One electron on the bare nuclei of C₂H₄O₃ (SMILES COC(=O)O)

The 9 nuclei of C₂H₄O₃ are fixed by this idealized Z-matrix, in bohr and degrees:
C1
O2 C1 2.7
C3 O2 2.55 C1 114
O4 C3 2.3 O2 128 C1 0
O5 C3 2.55 O2 110 C1 180
H6 C1 2.05 O2 111 C3 −60
H7 C1 2.05 O2 111 C3 60
H8 C1 2.05 O2 108 C3 180
H9 O5 1.85 C3 103 O2 180
One nonrelativistic electron in ℝ³ has H = −½Δ − Σ Zᵢ/rᵢ in atomic units. We enclose the deepest levels of this ion, C₂H₄O₃³⁹⁺.

Bounds are rounded outwards (lower ones down, upper ones up). Percentages come from the printed numbers.

Near a nucleus Z, the other 8 attract by Φ + U₁ + U₂ + …, where the multipole Uₗ has the angular mean square (Mₗrˡ)²/(2l+1), so M₁ is the field. Its 1s level should be near e = −Z²/2 − Φ. Distances are shown rounded, but all sums use them unrounded.
C1: Φ = 8/2.7 + 6/4.40 + 8/5.11 + 8/6.64 + 3×1/2.05 + 1/7.87 ≈ 8.688, so e ≈ −26.688. The fields, 1.1 from O2, 0.31 from C3, 0.31 from O4, 0.24 from H6 and 4 more, combine to M₁ = 1.54; M₂ = 0.375 and M₃ = 0.247.
O2: Φ = 6/2.7 + 6/2.55 + 8/4.36 + 8/4.18 + 2×1/3.93 + 1/3.86 + 1/5.69 ≈ 9.268, so e ≈ −41.268. The fields, 0.92 from C3, 0.82 from C1, 0.46 from O5, 0.42 from O4 and 4 more, combine to M₁ = 1.53; M₂ = 0.559 and M₃ = 0.227.
C3: Φ = 6/4.40 + 2×8/2.55 + 8/2.3 + 2×1/4.96 + 1/6.12 + 1/3.47 ≈ 11.970, so e ≈ −29.970. The fields, 1.5 from O4, 1.2 from O2, 1.2 from O5, 0.31 from C1 and 4 more, combine to M₁ = 0.267; M₂ = 0.887 and M₃ = 0.516.
O4: Φ = 6/5.11 + 8/4.36 + 6/2.3 + 8/4.24 + 2×1/5.08 + 1/7.12 + 1/4.19 ≈ 8.276, so e ≈ −40.276. The fields, 1.1 from C3, 0.44 from O5, 0.42 from O2, 0.23 from C1 and 4 more, combine to M₁ = 2.08; M₂ = 0.618 and M₃ = 0.227.
O5: Φ = 6/6.64 + 8/4.18 + 6/2.55 + 8/4.24 + 2×1/7.31 + 1/8.04 + 1/1.85 ≈ 7.995, so e ≈ −39.995. The fields, 0.92 from C3, 0.46 from O2, 0.44 from O4, 0.29 from H9 and 4 more, combine to M₁ = 1.81; M₂ = 0.488 and M₃ = 0.199.

Cutting space into disjoint balls and their exterior, with Neumann conditions, lowers every level. For a nucleus alone in a ball of radius d, the slopes of hydrogen's regular s and p solutions at Zd give floors, in units of Z²: O (d = 0.7) has its first two levels above −0.503×64 and −0.181×64; C (d = 0.8) has its first two levels above −0.509×36 and −0.193×36; H (d = 0.6) has no level under −2.557. In C3's ball the others attract by at most Σ Z/(distance − 0.8) ≈ 6/3.60 + 2×8/1.75 + 8/1.5 + 2×1/4.16 + 1/5.32 + 1/2.67, which rounds up to 17.2. The exterior's potential is harmonic, so it is lowest on some ball's surface. For each ball, here are that attraction, the floors under its first two levels, and the floor under the potential on its surface.
ball | others | first | second | surface
C1 | 11.7 | −30.1 | −18.7 | −19.2
O2 | 11.9 | −44.1 | −23.5 | −23.4
C3 | 17.2 | −35.6 | −24.2 | −24.7
O4 | 10.5 | −42.7 | −22.1 | −22.0
O5 | 10.2 | −42.4 | −21.8 | −21.7
H9 (the worst H) | 13.5 | −16.1 | – | −15.2
So at most 5 levels lie under ρ = −24.7, set by C3's surface, and the ground energy is at least −44.1, against −800 for the united atom.

With that count, Temple's lower bound lies about σ²/(−24.7 − e) under the energy of a trial function with variance σ². A plain 1s has σ² ≈ M₁²/Z² + 9M₂²/2Z⁴ + 45M₃²/Z⁶. The factor 1 + Σ Uₗ(1/(lZ²) + r/((l+1)Z)), over l ≤ L, cancels those multipoles and gains about 9M₁²/4Z⁴ + 15M₂²/2Z⁶ + 525M₃²/8Z⁸.
C1: σ² ≈ 1.54²/36 + 0.375²/288 + 0.247²/1037 ≈ 0.066, and with every remainder bounded it is at most 0.068, costing 0.068/1.99 = 0.034. Polarizing gains 0.0041 + 2.3×10⁻⁵ + 2.4×10⁻⁶, and leaves σ² ≤ 0.0011, 0.00027, 0.00019 for L = 1, 2, 3.
O2: σ² ≈ 1.53²/64 + 0.559²/910 + 0.227²/5825 ≈ 0.037, and with every remainder bounded it is at most 0.038, costing 0.038/16.6 = 0.0023. Polarizing gains 0.0013 + 8.9×10⁻⁶ + 2.0×10⁻⁷, and leaves σ² ≤ 0.00039, 2.5×10⁻⁵, 1.4×10⁻⁵ for L = 1, 2, 3.
C3: σ² ≈ 0.267²/36 + 0.887²/288 + 0.516²/1037 ≈ 0.0050, and with every remainder bounded it is at most 0.0052, costing 0.0052/5.27 = 0.00099. Polarizing gains 0.00012 + 0.00013 + 1.0×10⁻⁵, and leaves σ² ≤ 0.0032, 0.00035, 3.7×10⁻⁵ for L = 1, 2, 3.
O4: σ² ≈ 2.08²/64 + 0.618²/910 + 0.227²/5825 ≈ 0.068, and with every remainder bounded it is at most 0.069, costing 0.069/15.6 = 0.0044. Polarizing gains 0.0024 + 1.1×10⁻⁵ + 2.0×10⁻⁷, and leaves σ² ≤ 0.00065, 6.0×10⁻⁵, 4.6×10⁻⁵ for L = 1, 2, 3.
O5: σ² ≈ 1.81²/64 + 0.488²/910 + 0.199²/5825 ≈ 0.051, and with every remainder bounded it is at most 0.052, costing 0.052/15.3 = 0.0034. Polarizing gains 0.0018 + 6.8×10⁻⁶ + 1.5×10⁻⁷, and leaves σ² ≤ 0.00039, 3.6×10⁻⁵, 2.7×10⁻⁵ for L = 1, 2, 3.

Lehmann's method treats the 5 functions together: if (H−λ)(H−ρ) is negative on the span of m of them, m levels lie between λ and ρ. Terms between sites are bounded by Cauchy–Schwarz. This and Ritz's upper bounds take 0.6 s of interval arithmetic. The table has each level's enclosure without polarization, its widths before rounding as L grows, and the best enclosure.
level | near | L=0 | widths at L=1, 2, 3 | best | width/Φ
1 | O2 | [−41.2704, −41.2681] | 2×10⁻⁵, 1×10⁻⁶, 7×10⁻⁷ | [−41.2694405, −41.2694397] | 9×10⁻⁶%
2 | O4 | [−40.2808, −40.2763] | 4×10⁻⁵, 3×10⁻⁶, 3×10⁻⁶ | [−40.278728, −40.278725] | 4×10⁻⁵%
3 | O5 | [−39.9988, −39.9954] | 3×10⁻⁵, 2×10⁻⁶, 2×10⁻⁶ | [−39.997212, −39.997210] | 3×10⁻⁵%
4 | C3 | [−29.97083, −29.96983] | 0.0006, 7×10⁻⁵, 8×10⁻⁶ | [−29.970105, −29.970095] | 8×10⁻⁵%
5 | C1 | [−26.722, −26.687] | 0.0005, 0.0001, 8×10⁻⁵ | [−26.69184, −26.69175] | 0.001%

The O levels spread over at least 1.27, from O2 up to O5. The C levels spread over at least 3.27, from C3 up to C1. To more digits C1's e is in [−26.6875807, −26.6875806], so level 5 lies between 0.00416 and 0.00426 below it. The balls' −44.1 was 6.9% too low.